Checking a proposed bound for the Majorana–Hubbard model on a graph of six sites and seven bonds

The γᵢ are Hermitian, with γᵢγⱼ + γⱼγᵢ = 2δᵢⱼ, and act on 8 states, of both fermion parities. A string is a Hermitian product such as iγ₁γ₂, and squares to 1. A bound on the lowest eigenvalue E₀ is claimed by adding the numbered lines. Is the proof sound, and is the claim true?
  (a) H = −iγ₁γ₂ − iγ₁γ₃ − iγ₂γ₃ − iγ₃γ₄ − iγ₃γ₅ − iγ₃γ₆ − iγ₅γ₆ + 3γ₁γ₃γ₅γ₆ + 3γ₃γ₄γ₅γ₆
    (1) −iγ₁γ₂ ≥ −1
    (2) −iγ₁γ₃ − iγ₃γ₄ − iγ₃γ₅ − iγ₃γ₆ ≥ −1, as when one string is ±1 the rest have mean 0
    (3) −iγ₂γ₃ + 3γ₁γ₃γ₅γ₆ + 3γ₃γ₄γ₅γ₆ ≥ −√19, as these anticommute
    (4) −iγ₅γ₆ ≥ −1
    Claim: E₀ ≥ −3 − √19
  (b) H = −2iγ₁γ₂ − 2iγ₁γ₃ − 2iγ₂γ₃ − 2iγ₃γ₄ − 2iγ₃γ₅ − 2iγ₃γ₆ − 2iγ₅γ₆ + γ₁γ₂γ₃γ₆ + γ₁γ₃γ₅γ₆ + γ₂γ₃γ₅γ₆ − γ₃γ₄γ₅γ₆
    (1) −2iγ₃γ₄ − 2iγ₅γ₆ − γ₃γ₄γ₅γ₆ ≥ −3, as the strings commute, and their product keeps the three terms from all being negative
    (2) −2iγ₁γ₂ + γ₂γ₃γ₅γ₆ ≥ −√5, as these anticommute
    (3) −2iγ₁γ₃ − 2iγ₂γ₃ − 2iγ₃γ₅ − 2iγ₃γ₆ ≥ −4, as these anticommute
    (4) γ₁γ₂γ₃γ₆ ≥ −1
    Claim: E₀ ≥ −8 − √5

Proved bounds are rounded outwards (lower ones down, upper ones up). Percentages come from the rounded numbers as printed.

(a) Line by line:
(1) (−iγ₁γ₂)² = 1, so the minimum is −1.
(2) (−iγ₁γ₃ − iγ₃γ₄ − iγ₃γ₅ − iγ₃γ₆)² = 4, so the minimum is −2, not −1. It is reached where no one string is ±1.
(3) (−iγ₂γ₃ + 3γ₁γ₃γ₅γ₆ + 3γ₃γ₄γ₅γ₆)² = 19, so the minimum is −√19.
(4) (−iγ₅γ₆)² = 1, so the minimum is −1.
The left sides add up to H. With line (2) corrected, the argument proves only E₀ ≥ −1 − 2 − √19 − 1 = −4 − √19 ≥ −8.3589, against the claimed −3 − √19 ≈ −7.3589.

For an upper bound, start from the state with iγ₁γ₂ = iγ₃γ₅ = 1, iγ₄γ₆ = −1. With c = cos θ and s = sin θ, U = exp(iθG/2) has U†PU = cP + i·sPG if P anticommutes with G. Apply U in turn for
  G = iγ₃γ₆, c₁ = 3/5, s₁ = −4/5
  G = iγ₁γ₄, c₂ = 4/5, s₂ = 3/5
  G = iγ₅γ₆, c₃ = 21/29, s₃ = 20/29
Only products of the fixed strings have nonzero means in the starting state, so ⟨iγ₁γ₂⟩ = c₂ = 4/5, ⟨iγ₁γ₃⟩ = −s₁s₂ = 12/25, ⟨iγ₂γ₃⟩ = 0, ⟨iγ₃γ₄⟩ = −s₁c₂ = 16/25, ⟨iγ₃γ₅⟩ = c₁c₃ = 63/145, ⟨iγ₃γ₆⟩ = c₁s₃ = 12/29, ⟨iγ₅γ₆⟩ = −s₁ = 4/5, ⟨γ₁γ₃γ₅γ₆⟩ = −s₂ = −3/5, ⟨γ₃γ₄γ₅γ₆⟩ = −c₂ = −4/5. This gives ⟨H⟩ = −4/5 − 12/25 − 16/25 − 63/145 − 12/29 − 4/5 + 3·(−3/5) + 3·(−4/5) = −5632/725 ≤ −7.7682. That is below the claimed bound, so the claim is false.

Hence −8.3589 ≤ E₀ ≤ −7.7682, a gap of 7.6% of the trial energy's depth below the spectrum's mean (at 0). Numerically (uncertified) E₀ ≈ −7.8609, so the lower bound has 84% of the slack.

(b) Line by line:
(1) (−iγ₃γ₄)(−iγ₅γ₆) = −γ₃γ₄γ₅γ₆, so when the first two terms are negative the third is positive. The cheapest term to give up leaves −3.
(2) (−2iγ₁γ₂ + γ₂γ₃γ₅γ₆)² = 5, so the minimum is −√5.
(3) (−2iγ₁γ₃ − 2iγ₂γ₃ − 2iγ₃γ₅ − 2iγ₃γ₆)² = 16, so the minimum is −4.
(4) (γ₁γ₂γ₃γ₆)² = 1, so the minimum is −1.
The left sides add up to H − (γ₁γ₃γ₅γ₆), not to H. With the missing term bounded by its size, the argument proves only E₀ ≥ −3 − √5 − 4 − 1 − 1 = −9 − √5 ≥ −11.2361, against the claimed −8 − √5 ≈ −10.2361.

For an upper bound, start from the state with iγ₁γ₂ = iγ₃γ₄ = iγ₅γ₆ = 1. Apply U in turn for
  G = iγ₂γ₃, c₁ = 21/29, s₁ = 20/29
  G = iγ₂γ₄, c₂ = 21/29, s₂ = 20/29
  G = iγ₃γ₅, c₃ = 12/13, s₃ = −5/13
  G = iγ₃γ₆, c₄ = 12/13, s₄ = 5/13
Then ⟨iγ₁γ₂⟩ = c₁c₂ = 441/841, ⟨iγ₁γ₃⟩ = s₁c₃c₄ = 2880/4901, ⟨iγ₂γ₃⟩ = c₁s₂c₃c₄ = 60480/142129, ⟨iγ₃γ₄⟩ = c₁c₂c₃c₄ = 63504/142129, ⟨iγ₃γ₅⟩ = c₃s₄ = 60/169, ⟨iγ₃γ₆⟩ = −s₃ = 5/13, ⟨iγ₅γ₆⟩ = c₃c₄ = 144/169, ⟨γ₁γ₂γ₃γ₆⟩ = c₁c₂s₃ = −2205/10933, ⟨γ₁γ₃γ₅γ₆⟩ = −s₁ = −20/29, ⟨γ₂γ₃γ₅γ₆⟩ = −c₁s₂ = −420/841, ⟨γ₃γ₄γ₅γ₆⟩ = −c₁c₂ = −441/841. This gives ⟨H⟩ = −2·(441/841) − 2·(2880/4901) − 2·(60480/142129) − 2·(63504/142129) − 2·(60/169) − 2·(5/13) − 2·(144/169) − 2205/10933 − 20/29 − 420/841 + 441/841 ≤ −8.0184. That does not contradict the claim.

On any set of mutually anticommuting strings P, Σ⟨P⟩² ≤ 1, because the operator Σ⟨P⟩P has the mean Σ⟨P⟩² and squares to that same number. These inequalities can be added with weights. The weighted sets
  1 × {iγ₁γ₂, iγ₁γ₃, iγ₂γ₃}
  3 × {iγ₁γ₃, iγ₂γ₃, iγ₃γ₄, iγ₃γ₅, iγ₃γ₆}
  2 × {iγ₃γ₅, iγ₅γ₆, γ₁γ₂γ₃γ₆}
  1 × {iγ₁γ₂, γ₁γ₃γ₅γ₆, γ₂γ₃γ₅γ₆}
  1 × {γ₁γ₃γ₅γ₆, γ₂γ₃γ₅γ₆, γ₃γ₄γ₅γ₆}
add up to 2⟨iγ₁γ₂⟩² + 4⟨iγ₁γ₃⟩² + 4⟨iγ₂γ₃⟩² + 3⟨iγ₃γ₄⟩² + 5⟨iγ₃γ₅⟩² + 3⟨iγ₃γ₆⟩² + 2⟨iγ₅γ₆⟩² + 2⟨γ₁γ₂γ₃γ₆⟩² + 2⟨γ₁γ₃γ₅γ₆⟩² + 2⟨γ₂γ₃γ₅γ₆⟩² + ⟨γ₃γ₄γ₅γ₆⟩² ≤ 8. By Cauchy–Schwarz, with each squared coupling divided by its coefficient in that sum,
  ⟨H⟩² ≤ 8·(4/2 + 4/4 + 4/4 + 4/3 + 4/5 + 4/3 + 4/2 + 1/2 + 1/2 + 1/2 + 1) = 1436/15,
so E₀ ≥ −9.7844. The claim is true, though its proof was not sound.

Hence −9.7844 ≤ E₀ ≤ −8.0184, a gap of 22% of the trial energy's depth below the spectrum's mean (at 0). Numerically E₀ ≈ −8.1783, so the lower bound has 91% of the slack.